Is there a gap in a four-state chain with the moves 01 ↔ 10 ↔ 32, 02 ↔ 20 and 12 ↔ 21?

Each site of an infinite chain has the states |0⟩, |1⟩, |2⟩, |3⟩, and H = Σhᵢ, where hᵢ acts on 2 consecutive sites as 3P₁ + 2P₂ + P₃, with orthogonal projectors on
P₁: |01⟩ − |10⟩ + |32⟩
P₂: 3|02⟩ + |20⟩
P₃: 2|12⟩ − |21⟩
Bound Δ, the infimum of the positive spectrum over all finite defects and domain walls between zero-energy states.

All bounds are rounded outwards (lower ones down, upper ones up). The percentage width comes from the printed bounds, as does the percentage after “at least”, which is rounded down.

The moves conserve the counts N(1) + N(2) and N(1) + N(3). Up to period 3, the repeating patterns on which no term acts are 0, 1, 2, 3, 03, 13, 003, 033, 113 and 133.

Upper bounds. H maps a finite defect in such patterns only to other shapes and positions of it, and any positive level among these is at least Δ (z is the Bloch phase per step, tried at ±1). A search of hundreds of defects for low levels gave these examples:
- …333 2 333…, …333 01 333… and …333 10 333… form a closed class, which stays in place. On it H = [[1,1,−1], [1,1,−1], [−1,−1,1]]. Here there are 2 zero modes, and the next level is 3.
- …000 2 000… only hops, in steps of 1. On it 5H = 10 + 3z + 3z⁻¹. At z = −1 this is 4/5.
- …111 2 111… only hops, in steps of 1. On it 5H = 5 − 2z − 2z⁻¹. At z = 1 this is 1/5.
- …111 02 111… reaches more than 1000 shapes. Keeping 3, 10, 40, 200, 1000 of them, always adding the narrowest neighbour (widths up to 3, 4, 7, 15, 33), and minimizing ⟨H²⟩/⟨H⟩, which ignores zero modes, gives Δ ≤ 2.29, 0.453, 0.142, 0.1248, 0.1248, the last at z = −1.

On 3 sites, h₁+h₂ splits the strings on which it acts into connected classes. Those with the lowest nonzero levels are:
001 010 032 100 302 320: [[5,−5,5,0,0,0], [−5,10,−5,−5,0,5], [5,−5,5,0,0,0], [0,−5,0,5,0,−5], [0,0,0,0,9,3], [0,5,0,−5,3,6]]/5, characteristic polynomial x³(5x³ − 40x² + 99x − 77), eigenvalues 0 (×3), 1.66, 2.29, 4.05
002 020 200 (and 1 more with this spectrum): [[9,3,0], [3,10,3], [0,3,1]]/5, eigenvalues 0, 7/5, 13/5
011 101 110 132 312 321: [[5,−5,0,0,0,5], [−5,10,−5,5,0,−5], [0,−5,5,−5,0,0], [0,5,−5,5,0,0], [0,0,0,0,4,−2], [5,−5,0,0,−2,6]]/5, characteristic polynomial x³(5x³ − 35x² + 69x − 37), eigenvalues 0 (×3), 0.879, 2.09, 4.03
012 021 102 120 201 210 232 322: [[9,−2,−5,0,0,0,0,5], [−2,10,0,0,3,0,0,0], [−5,0,14,3,0,0,0,−5], [0,0,3,5,0,−2,0,0], [0,3,0,0,6,−5,5,0], [0,0,0,−2,−5,6,−5,0], [0,0,0,0,5,−5,5,0], [5,0,−5,0,0,0,0,5]]/5, characteristic polynomial x²(625x⁶ − 7500x⁵ + 34050x⁴ − 73325x³ + 76811x² − 35441x + 5105), eigenvalues 0 (×2), 0.253, 0.790, 1.41, 2.16, …
023 203: [[9,3], [3,1]]/5, eigenvalues 0, 2
112 121 211 (and 1 more with this spectrum): [[4,−2,0], [−2,5,−2], [0,−2,1]]/5, eigenvalues 0, 3/5, 7/5
123 213: [[4,−2], [−2,1]]/5, eigenvalues 0, 1

Lower bounds. Let εₘ be the least nonzero level of m consecutive terms with open ends. Terms more than 1 apart commute, so their products are ≥ 0, and ‖h‖ ≤ 3. Squaring the block and adding its translates, as Knabe did, then gives Δ ≥ (mεₘ − 3)/(m − 1), which no length below makes positive. More flexibly, a semidefinite program makes Σᵢⱼhᵢhⱼ/(m − |i − j|) − γΣhᵢ/m + Y⊗1 − 1⊗Y ≥ 0 on the block, where Y acts on the excited states of m − 1 terms, within each class of strings that they connect. Over all translates Y cancels and only distant products are missing, so H² ≥ γH and Δ ≥ γ.
m | largest matrix | εₘ ≥ | in the class of | unknowns in Y | γ | seconds
2 | 8 | 0.2529 | 012 | 3 | fails (≈ −0.81) | 0.03
3 | 20 | 0.1777 | 0112 | 49 | 0.0223 | 0.1
4 | 75 | 0.1524 | 01112 | 669 | 0.108 | 0.9
5 | 210 | 0.1412 | 011112 | 8788 | 0.1165 | 162

What mattered at m = 4. Each version of that inequality is limited by a worst block state (uncertified), whose products at distance 0, 1, … add up to about the best γ, in units of its energy. With Y = 0 it has 18, 49, 28, 5% of its energy on successive terms, whereas Y forces equal shares.
version | % of its energy in the leading parts of h | products by distance | γ
Y = 0 | P₃: 49, P₂: 31, P₁: 20 | 1.718, −2.148, 0.131, 0.001 | none
no products beyond distance 1 | P₃: 40, P₁: 32, P₂: 28 | 1.916, −2.083 | none
full | P₃: 59, P₂: 25, P₁: 16 | 1.572, −1.556, 0.090, 0.002 | 0.108

So 0.1165 ≤ Δ ≤ 0.1248, a width of 6.7% of the upper bound. The level ε₅ exceeds Δ by at least 13%.